Effective mass along ∇y from the ground state's density, in an orthorhombic lattice with space group P222₁

In the infinite continuum, H = −∇² + (∇²√ρ)/√ρ has ground state √ρ, where

ρ = 1 − 0.15 C₁ + 0.25 C₂ − 0.2 C₃ − 0.4 C₄
C₁ = cos x
C₂ = cos y
C₃ = sin x cos z
C₄ = sin y sin z

The coordinates are the phases of the reciprocal basis vectors, in which ∇² = ∂x² + 1.5∂y² + 2∂z². For small k along ∇y the lowest band is φ|k|². Bound φ = m/m*, which is also a mean-field condensate's superfluid fraction at this density.

Bounds are rounded outwards (lower ones down, upper ones up). Percentages come from the printed numbers.

For periodic u, the state √ρ exp(iκ(y + u)) has energy κ²J, where J = ⟨ρ|∇(y + u)|²⟩ is a mean over the cell. The best u is exact to order κ², so φ = min J/1.5. Subdividing the cell proves 0.37 ≤ ρ ≤ 1.63, so φ ≥ 0.37. By Cauchy–Schwarz, any conserved current also gives a lower bound. A uniform one gives φ ≥ 1/⟨1/ρ⟩ ≥ 0.89, and straight streamlines (Leggett) the mean of each line's harmonic mean, φ ≥ 0.92. At fixed y, ρ averages to 1 + 0.25 cos y, so the best u(y) gives the harmonic mean of that, φ ≤ 0.969.

Any u has a residual r = ∇·ρ∇(y + u), and correcting it would lower J by exactly ⟨r (−∇·ρ∇)⁻¹ r⟩. Replacing ρ there by its extremes puts the minimum between J − R/0.37 and J − R/1.63, where R = ⟨r (−∇²)⁻¹ r⟩. These ten waves are needed, with −∇²f = tf:

wave | t | mean square
f₁ = sin y | 1.5 | 1/2
f₂ = cos y sin z | 3.5 | 1/4
f₃ = sin z | 2 | 1/2
f₄ = cos x sin y | 2.5 | 1/4
f₅ = sin x sin y cos z | 4.5 | 1/8
f₆ = cos x cos y sin z | 4.5 | 1/8
f₇ = sin 2y | 6 | 1/2
f₈ = cos 2y sin z | 8 | 1/4
f₉ = sin x cos y sin 2z | 10.5 | 1/8
f₁₀ = sin 2y cos 2z | 14 | 1/4

∇y·∇C₁ = 0, ∇y·∇C₂ = −1.5 f₁, ∇y·∇C₃ = 0 and ∇y·∇C₄ = 1.5 f₂. So u = 0 has r = −0.375 f₁ − 0.6 f₂ and R = 0.375²×(1/2)/1.5 + 0.6²×(1/4)/3.5 ≈ 0.07259, giving 0.869 ≤ φ ≤ 0.971, which gains nothing from below. Next vary u in f₁ and f₂.

−∇·(C₁∇f₁) = (3/2) f₄
−∇·(C₂∇f₁) = (3/2) f₇
−∇·(C₃∇f₁) = (3/2) f₅
−∇·(C₄∇f₁) = −(3/2) f₈
−∇·(C₁∇f₂) = (7/2) f₆
−∇·(C₂∇f₂) = f₃ + (5/2) f₈
−∇·(C₃∇f₂) = (11/4) f₉
−∇·(C₄∇f₂) = (3/4) f₇ − (7/4) f₁₀

With coefficients c₁ and c₂, J = 1.5 + 0.375 c₁ + 0.3 c₂ + 0.75 c₁² + 0.875 c₂². Near its minimum, u = −0.25 f₁ − 0.17 f₂ has J ≈ 1.42741 and
r = −0.005 f₂ + 0.0425 f₃ − 0.05625 f₄ − 0.075 f₅ − 0.08925 f₆ + 0.04275 f₇ + 0.25625 f₈ − 0.0935 f₉ + 0.119 f₁₀.
Then R ≈ 0.00371 (its largest parts being 55% from f₈, 12% from f₃ and 8.5% from f₄), so 0.9449 ≤ φ ≤ 0.9501. The best u has the symmetry of ∇y·∇ρ, and all such waves up to a cutoff give:

symmetrized waves in u | J/1.5 ≤ | φ ≥ | φ ≤ | width/(1 − φ) | time
5 with t ≤ 3.5 | 0.9511 | 0.9455 | 0.9499 | 8.6% | 11 ms
11 with t ≤ 7 | 0.9508 | 0.9460 | 0.9497 | 7.2% | 1 ms
26 with t ≤ 12 | 0.94910 | 0.94830 | 0.94892 | 1.2% | 20 ms
58 with t ≤ 20.5 | 0.948817 | 0.948693 | 0.948789 | 0.19% | 4 ms
130 with t ≤ 35.5 | 0.9487637 | 0.9487598 | 0.9487628 | 0.0059% | 2 ms
289 with t ≤ 60 | 0.94876197 | 0.94876184 | 0.94876195 | 0.00021% | 91 ms

So 1.05400516 ≤ m*/m ≤ 1.05400530. Second order in ρ − 1 gives 1 − 0.07259/1.5, which is provably too high, by about 5.6% of 1 − φ. Along ∇x, φ lies in [0.9848, 0.9849], so that direction is lighter. Along ∇z, φ lies in [0.9687, 0.9688], so that direction is lighter.

Changing the modulation gives:

ρ | second order | certified φ
1 − 0.075 C₁ + 0.125 C₂ − 0.1 C₃ − 0.2 C₄ | 0.9879 | [0.9877, 0.9878]
1 + 0.25 C₂ − 0.2 C₃ − 0.4 C₄ | 0.9516 | [0.9492, 0.9493]
1 − 0.15 C₁ − 0.2 C₃ − 0.4 C₄ | 0.9829 | [0.9822, 0.9823]
1 − 0.15 C₁ + 0.25 C₂ − 0.4 C₄ | 0.9516 | [0.9490, 0.9491]
1 − 0.15 C₁ + 0.25 C₂ − 0.2 C₃ | 0.9688 | [0.9678, 0.9679]